16 + 2 + 1 unequal charges on the sphere S³ with the Coulomb repulsion 1/r

19 classical particles lie on the unit sphere in ℝ⁴: 16 of kind A with charge q = 1, 2 of kind B with charge q = 2 and 1 of kind C with charge q = 4. A pair at chord distance r has the energy qq′ times 1/r. Enclose the lowest total energy E₀.

Bounds are rounded outwards (lower ones down, upper ones up). Unless stated otherwise, gaps come from the printed bounds.

With t = x·y = 1 − r²/2, two unit charges have f(t) = 1/(2 − 2t)^(1/2). The zonal polynomials of S³ are P₁ = t, P₂ = (4t² − 1)/3, P₃ = 2t³ − t, P₄ = (16t⁴ − 12t² + 1)/5, … By the addition theorem, Σ_ij z_i z_j P_k(t_ij) ≥ 0 for any weights z.

First take z = q. Then any h = Σ c_k P_k ≤ f with c₁, c₂, … ≥ 0 gives E₀ ≥ [576c₀ − 40h(1)]/2, as Σq = 24 and Σq² = 40. That is the Delsarte–Yudin problem for M = 72/5 ≈ 14.4 equal particles. If their low multipoles vanished, a particle's partners would have Σ t^j = M⟨t^j⟩ − 1, with the uniform average ⟨t^j⟩, that is −1, 2.6, −1, 0.8, −1, … The best h of degree m touches f at the nodes t of their Gauss or Radau rule, with weights w, and proves 20 Σ w f. The table uses the unrounded t and w.
m | t (w) | f(t) | lower bound
1 | −0.075 (13.4) | 0.6821 | 182.8
2 | −1 (2.42), 4/31 (10.98) | 0.5000, 0.7577 | 190.60
3 | −0.602 (5.41), 0.283 (7.99) | 0.5587, 0.8349 | 193.85
4 | −1 (0.14), −0.579 (5.39), 0.288 (7.87) | 0.5000, 0.5627, 0.8378 | 193.91

A single h touches f at the same t for all pairs, whatever their charges. Instead give pairs of the kinds a and b their own h_ab = c_ab + Σ G_k[a, b] P_k ≤ f. If the matrices G_k are positive semidefinite, each multipole term T_k = ½ Σ_ij q_i q_j G_k[a_i, a_j] P_k(t_ij) is nonnegative, and E is a constant plus Σ_pairs qq′(f − h_ab) + Σ T_k. A certificate of degree 3, checked in interval arithmetic, is
h_AA = 0.78702 + 0.4838 P₁ + 0.2772 P₂ + 0.1271 P₃
h_AB = 0.78175 + 0.4551 P₁ + 0.2375 P₂ + 0.0915 P₃
h_AC = 0.76595 + 0.4014 P₁ + 0.177 P₂ + 0.0441 P₃
h_BB = 0.77392 + 0.4283 P₁ + 0.2036 P₂ + 0.066 P₃
h_BC = 0.75737 + 0.3777 P₁ + 0.1517 P₂ + 0.0318 P₃
The lone C has no pair of its own, and G_k[C, C] = 0.3331, 0.1131, 0.0154. The G_k pass an exact positivity test, with determinants 2.3×10⁻¹⁰, 1.9×10⁻⁹, 1.3×10⁻⁹. The constant is qq′c_ab for each pair, less ½q² Σ_k G_k[a, a] for each particle:
E₀ ≥ 120 × 0.78702 + 64 × 0.78175 + 64 × 0.76595 + 4 × 0.77392 + 16 × 0.75737 − 8 × 0.8881 − 4 × 0.6979 − 8 × 0.4616 = 195.1196.

Semidefinite programs give the best certificates. The middle columns are the dual optimum's nearest shell with at least 0.05 partners, as t (partners), and are uncertified.
degree | A around A | A around B | A around C | B around B | B around C | lower bound | seconds
1 | −0.017 (15) | −0.062 (16) | −0.157 (16) | −0.108 (1) | −0.208 (2) | 183.1 | 0.09
2 | 0.217 (12.34) | 0.146 (12.51) | −0.011 (13.15) | 0.068 (1) | −0.102 (2) | 191.21 | 0.1
3 | 0.422 (8.07) | 0.298 (9.58) | 0.048 (12.95) | 0.16 (1) | −0.083 (1.11) | 195.128 | 0.2
4 | 0.469 (6.83) | 0.305 (10.01) | 0.131 (10.13) | −0.75 (0.75) | −0.04 (1.72) | 195.813 | 0.3
5 | 0.47 (7.01) | 0.34 (7.54) | 0.15 (9.1) | 0.173 (1) | −0.013 (2) | 195.929 | 0.4
9 | 0.471 (6.95) | 0.339 (7.64) | 0.15 (9.24) | 0.174 (1) | −0.013 (1.9) | 195.933 | 0.7
16 | 0.471 (6.95) | 0.339 (7.64) | 0.15 (9.24) | 0.175 (1) | −0.013 (1.9) | 195.933 | 1.2

The best of 800 numerical descents has its nearest pairs in these ranges (up to four in a row).
pairs | t (partners) | energy of all such pairs
A around A | 0.57 to 0.37 (5.88), 0.29 (0.25), 0.07 to −0.05 (1.63), −0.15 to −0.56 (5.5) | 91.5615
A around B | 0.43 to 0.33 (7), 0.15 to 0.12 (2), −0.25 (0.5), −0.36 to −0.42 (2) | 47.0699
A around C | 0.21 to 0.15 (8), 0.05 to 0.04 (3), −0.59 to −0.62 (4), −0.7 (1) | 44.6534
B around B | 0.16 (1) | 3.0805
B around C | −0.06 (1), −0.79 (1) | 9.7324
So 195.933 ≤ E₀ ≤ 196.098. Relative to the correlation energy (the 31.39 saved over random positions), the gap is 7.0% with a single h of degree 4, and with matrices 41% at degree 1, 16% at 2, 3.1% at 3, 0.91% at 4, 0.54% at 5, 0.53% at 9 and 0.53% at 16.

From unrounded values, the last gap comes from f − h on AA pairs (28%), T₅ (20%), f − h on AB pairs (18%), T₄ (10%) and other terms, each no larger (24% in all). In the degree-16 certificate, the top eigenvectors of G₁, G₂, …, times the charges, weight a C 3.17, 2.15, 0.87, −0.52, −1.79 times as much as an A, against the charge ratio 4.